Quantum Max Cut on a 3-regular graph with 12 vertices and 18 edges, with weights

On 12 qubits, hᵢⱼ = (1 − SWAPᵢⱼ)/2 projects on a singlet. Bound the top eigenvalue λ of Σ w hᵢⱼ over the 18 edges:
w = 3 on 6–7, 11–12
w = 2 on 1–2, 1–5, 1–7, 2–3, 2–11, 6–8, 10–12
w = 1 on 3–4, 3–12, 4–5, 4–9, 5–6, 7–8, 8–9, 9–10, 10–11

Bounds are rounded outwards (lower ones down, upper ones up). Percentages come from the printed bounds, and the share of λ that the matching achieves is rounded down.

Any state's score bounds λ from below. A maximum cut, {1,3,6,9,10,11} | {2,4,5,7,8,12}, misses 4–5, 7–8, 9–10, 10–11, and scores 25/2 as a product state. Singlets on the matching 1–5, 2–3, 6–7, 9–10, 11–12 leave 1/4 on the other edges, and score 11 + 18/4 = 15.5.

From above, a star of d edges has Σh ≤ (d+1)/2, so the positive parts of 2⟨h⟩ − 1 form a fractional matching. Its dual, yᵢ + yⱼ ≥ w with y = 2 on {6,12} and 1 on {1,2,3,5,7,9,11} (0 elsewhere), gives λ ≤ (29 + 11)/2 = 20.

Squares of Hermitian operators are nonnegative, and expand by h² = h and {hᵢⱼ, hᵢₖ} = (hᵢⱼ + hᵢₖ − hⱼₖ)/2. Images are under (1 2)(3 5)(6 12)(7 11)(8 10).
  (8 − 3h₁,₂ − 5h₁,₅ − 4h₁,₇)² = 64 − 25.5h₁,₂ − 37.5h₁,₅ − 32h₁,₇ − 7.5h₂,₅ − 6h₂,₇ − 10h₅,₇, weight 12, 2 images
  (5 − 3(h₃,₄ + h₄,₅) − h₄,₉)² = 25 − 15(h₃,₄ + h₄,₅) − 6h₄,₉ − 4.5h₃,₅ − 1.5(h₃,₉ + h₅,₉), weight 9
  (10 − 6(h₁,₅ + h₄,₅) − 3h₅,₆)² = 100 − 57(h₁,₅ + h₄,₅) − 33h₅,₆ − 18h₁,₄ − 9(h₁,₆ + h₄,₆), weight 3, 2 images
  (3 − 2(h₁,₇ + h₆,₇))² = 9 − 6(h₁,₇ + h₆,₇) − 2h₁,₆, weight 39, 2 images
  (7 − 3h₄,₉ − 4(h₈,₉ + h₉,₁₀))² = 49 − 21h₄,₉ − 26(h₈,₉ + h₉,₁₀) − 6(h₄,₈ + h₄,₁₀) − 8h₈,₁₀, weight 12
  (9 − 2h₃,₁₂ − 5h₁₀,₁₂ − 6h₁₁,₁₂)² = 81 − 21h₃,₁₂ − 45h₁₀,₁₂ − 51h₁₁,₁₂ − 5h₃,₁₀ − 6h₃,₁₁ − 15h₁₀,₁₁, weight 10, 2 images
  (3 − 2(h₆,₇ + h₆,₈ + h₇,₈))² = 9 − 6(h₆,₇ + h₆,₈ + h₇,₈), weight 28, 2 images
The weighted sum is ≥ 0, with constant 2×12×64 + 9×25 + 2×3×100 + 2×39×9 + 12×49 + 2×10×81 + 2×28×9 = 5775. Dropping non-edges, each coefficient of −h should reach 309w:
  1–2: 2×12×25.5 = 612, short by 6
  1–5, 2–3: 12×37.5 + 3×57 = 621
  1–7, 2–11: 12×32 + 39×6 = 618
  3–4, 4–5: 9×15 + 3×57 = 306, short by 3 each
  3–12, 5–6: 3×33 + 10×21 = 309
  4–9: 9×6 + 12×21 = 306, short by 3
  6–7, 11–12: 39×6 + 10×51 + 28×6 = 912, short by 15 each
  6–8, 10–12: 10×45 + 28×6 = 618
  7–8, 10–11: 10×15 + 28×6 = 318
  8–9, 9–10: 12×26 = 312
Since h ≤ 1, λ ≤ (5775 + 45)/309 < 18.8350.

Diagonalization certifies 17.3039 ≤ λ ≤ 17.3040. Measured from the lower end, the stars are 16% off and these squares 8.8%. At level k of a hierarchy, a semidefinite program finds the best sum of squares of degree-k polynomials in Paulis or swaps:
  Pauli level 1 (36 moments): λ ≤ 24.1431, 40% off
  swap level 1 (796 moments, 0.4 s): λ ≤ 17.8113, 2.9% off
  Pauli level 2 (796 moments, 1 s): λ ≤ 17.5206, 1.3% off

Uncertified ⟨h⟩ at swap level 1 (in brackets, the top eigenstate), for one edge of each symmetry class: 0.52 (0.44) on 1–2, 0.73 (0.85) on 1–5, 0.64 (0.55) on 1–7, 0.57 (0.31) on 3–4, 0.50 (0.54) on 3–12, 0.59 (0.67) on 4–9, 0.78 (0.87) on 6–7, 0.59 (0.42) on 6–8, 0.10 (0.14) on 7–8, 0.66 (0.64) on 8–9. The relaxation puts 12.107 on the 36 pairs within {1…7,11,12}, where a total spin ≥ 1/2 allows (9 − 1)(9 + 3)/8 = 12. That constraint alone gives 17.8033, closing 2% of the gap.

Total spin 6 scores 0. For each lower total spin S, the top eigenvalue, and its bound from swap level 1 with ⟨hS²⟩ = S(S+1)⟨h⟩ imposed:
  S = 5, irrep [11,1], dimension 12 − 1 = 11: 5.289; bound 5.305
  S = 4, irrep [10,2], dimension 66 − 12 = 54: 10.067; bound 10.276
  S = 3, irrep [9,3], dimension 220 − 66 = 154: 13.427; bound 13.852
  S = 2, irrep [8,4], dimension 495 − 220 = 275: 15.557; bound 16.260
  S = 1, irrep [7,5], dimension 792 − 495 = 297: 17.304; bound 17.636
  S = 0, irrep [6,6], dimension 924 − 792 = 132: 17.216; bound 17.696
Only S = 0 and 1 have bounds reaching λ.

By the printed squares alone, the matching achieves 15.5/18.8350 ≥ 82.2% of λ.